Proving the ground-state spin of a seven-site cluster with 10 bonds as a site energy varies

The seven sites have one orbital each, and the 10 bonds are 1–2–3–4–5, 1–5, 1–6, 1–7, 2–6, 3–6 and 3–7. The Hamiltonian is H = −t Σ hᵢⱼ + U Σ nᵢ↑nᵢ↓, where hᵢⱼ = Σσ (c†ᵢσ cⱼσ + h.c.) hops along a bond. Here t = −1 and U = 12, so energies are in units of |t|.

Let H(λ) be this Hamiltonian with the energy of sites 4 and 5 lowered by λ. E(S) is the finite model's lowest energy with six electrons and total spin S. Which spin is lowest at each point of 2 ≤ λ ≤ 6?

Lower bounds are rounded down, intervals where the spin is proved are rounded inwards, and those that contain a crossing outwards. Percentages come from the printed intervals.

Values on a grid prove nothing in between, but each E is a minimum of functions linear in λ, and so is concave. It therefore lies above the chord through any two lower bounds, between their points, and below the straight line ⟨H(λ)⟩ of any one trial state, whose slope is that state's occupation of the shifted sites, with a minus sign. The lower bounds below come from verified Cholesky factorizations (the numbers of multiplets are 490 for S = 0 and 588 for S = 1; 1.5 s in all), and the lines from the lowest state at each point, rounded upwards.

λ | E(0) ≥ | line above E(0) | E(1) ≥ | line above E(1) | other spins ≥
2 | −7.7154 | −3.7783 − 1.9684λ | −7.7601 | −3.8727 − 1.9436λ | −7.4293
2.9 | −9.4987 | −3.7186 − 1.9931λ | −9.5240 | −3.7995 − 1.9739λ | −9.2208
4 | −11.7042 | −3.6387 − 2.0163λ | −11.7101 | −3.7111 − 1.9997λ | −11.4181
4.5 | −12.7150 | −3.5946 − 2.0267λ | −12.7126 | −3.6669 − 2.0101λ | −12.4195
5 | −13.7311 | −3.5418 − 2.0378λ | −13.7202 | −3.6166 − 2.0207λ | −13.4224
6 | −15.7818 | −3.3911 − 2.065λ | −15.7526 | −3.4821 − 2.045λ | −15.4333

The lines above E(1) from λ = 2.9 and 4 meet at λ ≈ 3.426357, at a height of −10.5628. The nearest rival chord, under E(0), is at −10.5540 there and clears both ends too, so S = 1 on that whole interval. Between λ = 4 and 4.5, the chord under E(0) minus the line −3.7111 − 1.9997λ above E(1) goes from 0.0057 to −0.00525, which gives S = 1 from 4 up to 4.260. Between λ = 4.5 and 4, the chord under E(1) minus the line −3.5946 − 2.0267λ above E(0) goes from 0.00215 to −0.0087, which gives S = 0 from 4.5 down to 4.41. The points were chosen one at a time, each near the middle of a stretch that was still open, skipping any where the two lowest E(S) nearly tie numerically at both ends. Using every interval's chords and the lines from its two ends, they decide this much:

point added | proved | share of the range left open
2 and 6 | S = 1 on (2, 2.6); S = 0 on (5.58, 6) | 75%
4 | S = 1 on (2, 2.87) and (2.93, 4.14); S = 0 on (5.35, 6) | 32%
5 | S = 1 on (2, 2.87) and (2.93, 4.2); S = 0 on (4.62, 6) | 12%
4.5 | S = 1 on (2, 2.87) and (2.93, 4.26); S = 0 on (4.41, 6) | 5.3%
2.9 | S = 1 on (2, 4.26); S = 0 on (4.41, 6) | 3.8%

The triplet and the singlet cross somewhere in 4.26 ≤ λ ≤ 4.41. At λ = 4.5 their lines' slopes are −2.0101 and −2.0267, so raising λ favours the singlet.